Limits on short-range order in an alloy on the triangular lattice

The infinite triangular lattice consists of the integer points (x, y), with metric R² = x² + xy + y². A fraction θ of the sites hold solute atoms (n = 1), and the rest host atoms (n = 0). Each symmetry class of pairs has a mean P = ⟨nᵢnⱼ⟩ and a Warren–Cowley parameter α = (P − θ²)/(θ − θ²).

class | R² | example | pairs per site
1 | 1 | (0,0) to (1,0) | 3
2 | 3 | (0,0) to (1,1) | 3

Bound α₂ from both sides, over all arrangements with (θ, α₁) = (1/2, −0.3), (1/3, 0.75), (1/5, 0.25) or (1/3, −0.5).

An inequality that holds in every state of a small cluster can be averaged over all the cluster's symmetry images. That makes it a linear constraint on the moments (θ, P₁, P₂) in any configuration, periodic or not. Below, a, b, c, … are the values on a cluster's sites, in order, and brackets give the classes of their pairs. Coexisting domains of periodic structures attain any weighted mean of their moments.

For (1/2, −0.3), P = (1 + α)/4.
On the equilateral triangle a (0,0), b (1,0), c (0,1) [all pairs in class 1], the integer N = a+b+c has ⟨N⟩ = 3θ and ⟨N²⟩ = 3θ + 6P₁, so (N−1)(N−2) ≥ 0 gives L₁ = 1 − 3θ + 3P₁ ≥ 0.
P₁ = (3θ + L₁ − 1)/3 ≥ 1/6, so α₁ ≥ −1/3. Let I be solute atoms only where x − y ≡ 0 mod 3 (3-site √3×√3 cell), with moments (1/3, 0, 1/3). Let II be host atoms only where x − y ≡ 0 mod 3 (3-site √3×√3 cell), with moments (2/3, 1/3, 2/3). The mixture (1/2) I + (1/2) II attains it.
On (0,0), (1,0) [in class 1], L₂ = ⟨b(1−a)⟩ = θ − P₁ ≥ 0.
P₁ = θ − L₂ ≤ 1/2, so α₁ ≤ 1. Let III be the pure host, with moments (0, 0, 0). Let IV be the pure solute, with moments (1, 1, 1). The mixture (1/2) III + (1/2) IV attains it.

Now fix α₁ = −0.3, so that P₁ = 7/40.
On the equilateral triangle a (2,0), b (0,1), c (1,2) [all pairs in class 2], (a+b+c−1)(a+b+c−2) ≥ 0 gives L₃ = 1 − 3θ + 3P₂ ≥ 0.
P₂ = (3θ + L₃ − 1)/3 ≥ 1/6, so α₂ ≥ −1/3. Let V be solute atoms only where y ≡ 0 mod 2 (2-site cell), with moments (1/2, 1/6, 1/6). Let VI be solute atoms only where y ≡ 0, 1 mod 4 (4-site cell), with moments (1/2, 1/3, 1/6). The mixture (19/20) V + (1/20) VI attains it.
On (0,0), (1,1) [in class 2], L₄ = ⟨b(1−a)⟩ = θ − P₂ ≥ 0.
P₂ = θ − L₄ ≤ 1/2, so α₂ ≤ 1. The mixture (1/40) III + (9/20) I + (21/40) II attains it. These bounds on α₂ span 67% of a lone pair's range, −1 to 1.

For (1/3, 0.75), P = (1 + 2α)/9, so P₁ = 5/18.
On (0,0), (1,0), (1,1) [ab, bc in class 1; ac in 2], (a−b+c)(a−b+c−1) ≥ 0 gives L₅ = θ − 2P₁ + P₂ ≥ 0.
P₂ = 2P₁ + L₅ − θ ≥ 2/9, so α₂ ≥ 1/2. The mixture (1/2) III + (1/3) VI + (1/6) IV attains it.
P₂ = θ − L₄ ≤ 1/3, so α₂ ≤ 1. The mixture (11/18) III + (1/6) II + (2/9) IV attains it. These bounds on α₂ span 33% of a lone pair's range, −1/2 to 1. They rule out α₂ = 0.

For (1/5, 0.25), P = (1 + 4α)/25, so P₁ = 2/25.
On the centred triangle a (1,−1), b (−1,0), c (0,0), d (0,1) [ac, bc, cd in 1; ab, ad, bd in 2], N = a+b−c+d has ⟨N⟩ = 2θ and ⟨N²⟩ = 4θ − 6P₁ + 6P₂, so N(N−1) ≥ 0 gives L₆ = θ − 3P₁ + 3P₂ ≥ 0.
P₂ = (3P₁ + L₆ − θ)/3 ≥ 1/75, so α₂ ≥ −1/6. Let VII be solute atoms only where y ≡ 0 mod 3 (3-site cell), with moments (1/3, 1/9, 0). The mixture (11/25) III + (12/25) VII + (2/25) VI attains it.
P₂ = θ − L₄ ≤ 1/5, so α₂ ≤ 1. The mixture (16/25) III + (3/25) I + (6/25) II attains it. These bounds on α₂ span 93% of a lone pair's range, −1/4 to 1.

For (1/3, −0.5), P = (1 + 2α)/9, so P₁ = 0.
On the rhombus a (0,0), b (1,0), c (0,1), d (1,1) [ab, ac, bc, bd, cd in 1; ad in 2], N = a+b+c+d has ⟨N⟩ = 4θ and ⟨N²⟩ = 4θ + 10P₁ + 2P₂, so (N−1)(N−2) ≥ 0 gives L₇ = 1 − 4θ + 5P₁ + P₂ ≥ 0.
P₂ = 4θ + L₇ − 1 − 5P₁ ≥ 1/3, so α₂ ≥ 1. Pure I attains it.
P₂ = θ − L₄ ≤ 1/3, so α₂ ≤ 1. Pure I attains it. That forces α₂ = 1.

The searches whose results were kept took under 0.01 s, with candidate clusters and inequalities already listed.